Bottom of the lowest band, from local energies, in a hexagonal lattice with space group P6₃mc

A particle in the infinite continuum has H = −∇² + V, where

V = 0.8 C₁ + C₂
C₁ = [sin x − sin y − sin(x − y)] cos z
C₂ = sin 2z

The coordinates are the phases bᵢ·r of the cell's reciprocal basis, so ∇² = ∂x² + ∂x∂y + ∂y² + 0.5∂z², with energies in units of ħ²b₁²/2m. Reciprocal vectors G = (h, j, l) have integer entries, and |G|² = h² + hj + j² + 0.5l². Bound the least energy E₀, which is measured from V's mean.

Bounds are rounded outwards (lower ones down, upper ones up). Percentages come from the printed numbers.

Term by term V ≥ −(0.8×3 + 1×1) = −3.4, and subdividing the cell proves V ≥ v = −2.67. To improve on E₀ ≥ −2.67, write H = (∇ + ∇S)†·(∇ + ∇S) + ε, with S real and periodic. Here ε = V + ∇²S − |∇S|² is the local energy of exp(−S). The first term is nonnegative and annihilates exp(−S), so min ε ≤ E₀ ≤ max ε (Barta).

Build S from C₁ and C₂. Each symmetrized wave C below has −∇²C = tC, so its coefficient in ∇Cᵢ·∇Cⱼ is that in CᵢCⱼ times (tᵢ + tⱼ − t)/2.

wave | t | size at most
C₁ | 1.5 | 3
C₂ | 2 | 1
C₃ = cos x + cos y + cos(x − y) | 1 | 3
C₄ = [sin x − sin y − sin(x − y)] sin z | 1.5 | 3
C₅ = cos 2z | 2 | 1
C₆ = cos(2x − y) + cos(x − 2y) + cos(x + y) | 3 | 3
C₇ = [cos x + cos y + cos(x − y)] cos 2z | 3 | 3
C₈ = cos 2x + cos 2y + cos(2x − 2y) | 4 | 3
C₉ = [cos(2x − y) + cos(x − 2y) + cos(x + y)] cos 2z | 5 | 3
C₁₀ = [sin x − sin y − sin(x − y)] sin 3z | 5.5 | 3
C₁₁ = [cos 2x + cos 2y + cos(2x − 2y)] cos 2z | 6 | 3
C₁₂ = cos 4z | 8 | 1

C₁² = 3/4 − (1/2) C₃ + (3/4) C₅ + (1/2) C₆ − (1/2) C₇ − (1/4) C₈ + (1/2) C₉ − (1/4) C₁₁, so |∇C₁|² = 9/8 − (1/2) C₃ + (3/8) C₅ + (1/8) C₈ − (1/2) C₉ + (3/8) C₁₁
C₁C₂ = (1/2) C₄ + (1/2) C₁₀, so ∇C₁·∇C₂ = (1/2) C₄ − (1/2) C₁₀
C₂² = 1/2 − (1/2) C₁₂, so |∇C₂|² = 1 + C₁₂

For S = s₁C₁ + s₂C₂, ε has mean −1.125 s₁² − s₂², and its terms include C₁ times 0.8 − 1.5 s₁ and C₂ times 1 − 2 s₂.

The coefficients 8/15 and 0.5 would make ∇²S cancel V. Tuned for a term-by-term estimate, S = 0.37 C₁ gives
ε = −0.1540125 + 0.245 C₁ + C₂ + 0.06845 C₃ − 0.0513375 C₅ − 0.0171125 C₈ + 0.06845 C₉ − 0.0513375 C₁₁.
The waves add up to at most 2.4024 in size, so E₀ ≥ −2.557.

Tuned for the true minimum, S = 0.27 C₁ + 0.33 C₂ gives
ε = −0.1909125 + 0.395 C₁ + 0.34 C₂ + 0.03645 C₃ − 0.0891 C₄ − 0.0273375 C₅ − 0.0091125 C₈ + 0.03645 C₉ + 0.0891 C₁₀ − 0.0273375 C₁₁ − 0.1089 C₁₂.
Subdivision proves −1.257 ≤ ε ≤ 1.19 everywhere.

Since min ε is concave in S, it can be maximized numerically, and then proved by subdivision. The listed waves join S in order of their terms' sizes in the last ε above. The shortfall is measured from the upper end of −0.6097 ≤ E₀ ≤ −0.6096, which Ritz's method and a Schur complement give in 742 fully symmetric functions (the ground state is positive, so it has that symmetry).

waves in S | rounded coefficients of C₁, C₂ | E₀ ≥ | relative shortfall | time
C₁ and C₂ | 0.27, 0.33 | −1.257 | 106% | 50 ms
+ C₄, C₁₀ | 0.35, 0.27 | −1.012 | 66% | 0.1 s
+ C₃, C₉, C₁₂ | 0.41, 0.38 | −0.810 | 33% | 1.1 s
+ C₅, C₆, C₇, C₈, C₁₁ | 0.40, 0.40 | −0.752 | 23% | 0.6 s
+ 12 more from the previous row's ε | 0.43, 0.44 | −0.680 | 12% | 1.1 s

Add one wave to C₁ and C₂ and optimize again, for six of the ten others. C₃ with a rounded coefficient of 0.16 gives E₀ ≥ −1.036 (removing 34% of the shortfall), C₄ with −0.072 gives −1.012 (38%), C₉ with 0.031 gives −1.036 (34%), C₁₀ with 0.022 gives −1.122 (21%), C₁₁ with −0.024 gives −1.140 (18%) and C₁₂ with −0.024 gives −1.207 (7.7%).

Second-order perturbation theory gives −0.8²×(3/4)/1.5 − 1²×(1/2)/2 ≈ −0.5700, which is provably too high, by about 6.5% of |E₀|.